Lower bounds from spin-reflection positivity for a complete bipartite graph of 2 and 7 sites in the Hubbard model

The nine sites have one orbital each, and the 14 bonds are 2–3, 1–3, 1–4, 1–5, 1–6, 1–7, 1–8, 1–9, 2–4, 2–5, 2–6, 2–7, 2–8 and 2–9. The Hamiltonian is H = −t Σ hᵢⱼ + U Σ nᵢ↑nᵢ↓, where hᵢⱼ = Σσ (c†ᵢσ cⱼσ + h.c.) hops along a bond. Here t = 1 and U = 4, so energies are in units of t.

E(M) is the lowest energy of this finite lattice model with nine electrons and Sᶻ = M, that is, with total spin at least M. We certify these energies and the spin gap.

Bounds are rounded outwards (lower ones down, upper ones up), unless marked ≈. Differences and percentages come from the printed numbers.

Sites 3, 4, 5, 6, 7, 8 and 9 form one sublattice, against two in the other, and we start from half the difference, M = 5/2. Exchange particles and holes for the down spins, with a sign on one sublattice. A state becomes a 36×36 matrix W, indexed by the occupations a of seven up electrons and b of seven down holes. H acts as L(W) = TW + WT + D∘W, where T is the spinless hopping, ∘ multiplies entries, and D(a, b) = 28 − 4a·b. The cross term is minus a Gram matrix.

Replacing a Hermitian W by |W| can't raise that term and changes no other, so some lowest state has W₀ ⪰ 0 (Lieb). If W ≻ 0 and L(W) ⪰ eW, then E(5/2) tr(W₀W) = tr(W₀L(W)) ≥ e tr(W₀W). This matrix form of Barta's bound needs only 36×36 factorizations for 1,296 amplitudes. The one-electron levels are ±3.742 and 0 (seven times). W = 1 has L(W) = 2T, so the lowest seven give e ≈ 2×(−3.742) = −7.484. The best determinant found gives −4.69008 and a converged Lanczos vector −4.83733. Errors below are measured from the latter, as shares of the correlation energy between the two, 0.14725.

The matrix exp(−βT) is a projected spin-density-wave state, and multiplying its entries by exp(−gD), a Gutzwiller factor, keeps it positive. With tr W² = 1 and δ = 10⁻⁷ added to the diagonal, the largest e and the Rayleigh quotient bracket E(5/2) (a dash is below −100):

β | g = 0 | g = 0.05 | g = 0.1 | g = 0.2 | g = 0.3
0.3 | [−6.4, −4.10] | [−5.49, −3.7] | [−5.72, −3.4] | [−6.3, −2.5] | [−6.7, −1.8]
0.5 | [−36, −4.53] | [−7.0, −4.54] | [−5.32, −4.36] | [−6.1, −3.6] | [−6.6, −2.7]
0.7 | [–, −4.42] | [−11.1, −4.62] | [−5.15, −4.61] | [−6.1, −4.10] | [−6.7, −3.2]
1.5 | [–, −4.14] | [−17, −4.47] | [−7.6, −4.63] | [−6.1, −4.41] | [−6.8, −3.6]
3 | [–, −4.12] | [−19, −4.46] | [−8.2, −4.62] | [−6.1, −4.42] | [−6.8, −3.6]
10 | [–, −4.12] | [−19, −4.46] | [−8.2, −4.62] | [−6.1, −4.42] | [−6.8, −3.6]

The best lower bound here, at β = 0.7 and g = 0.1, errs by 212%, and the best upper bound, at β = 1.5 and g = 0.1, by 141%. The latter state's own lower bound is worse than that of W = 1. Lanczos vectors grown from W = 1 needn't be positive, so δ is tuned for their lower bounds.

steps | least eigenvalue of W | δ | E(5/2) ≥ | error | E(5/2) ≤ | error
4 | 0.02 | 0.03 | −5.27 | 294% | −4.652 | 126%

After 8 Lanczos steps, W's eigenvalues begin 0.915, 0.149, 0.149, 0.149 and 0.149. With δ = 10⁻⁷ it proves −4.83735 ≤ E(5/2) ≤ −4.83733, in <0.01 s. Other sectors go the same way.

M | size of W | free electrons | E(M) ≥ | E(M) ≤ | E(M) − E(M − 1)
1/2 | 126 | −7.484 | −4.8374 | −4.8373 | –
3/2 | 84 | −7.484 | −4.8374 | −4.8373 | [−0.0001, 0.0001]
5/2 | 36 | −7.484 | −4.8374 | −4.8373 | [−0.0001, 0.0001]
7/2 | 9 | −7.484 | −4.4879 | −4.4878 | [0.3494, 0.3496]
9/2 | 1 | 0.000 | 0.0000 | 0.0000 | [4.4878, 4.4879]

So E(5/2) belongs to a sextet, no state lies more than 0.0001 below it, and the lowest state of higher spin is 0.3494 to 0.3496 above it, against 0.000 for free electrons.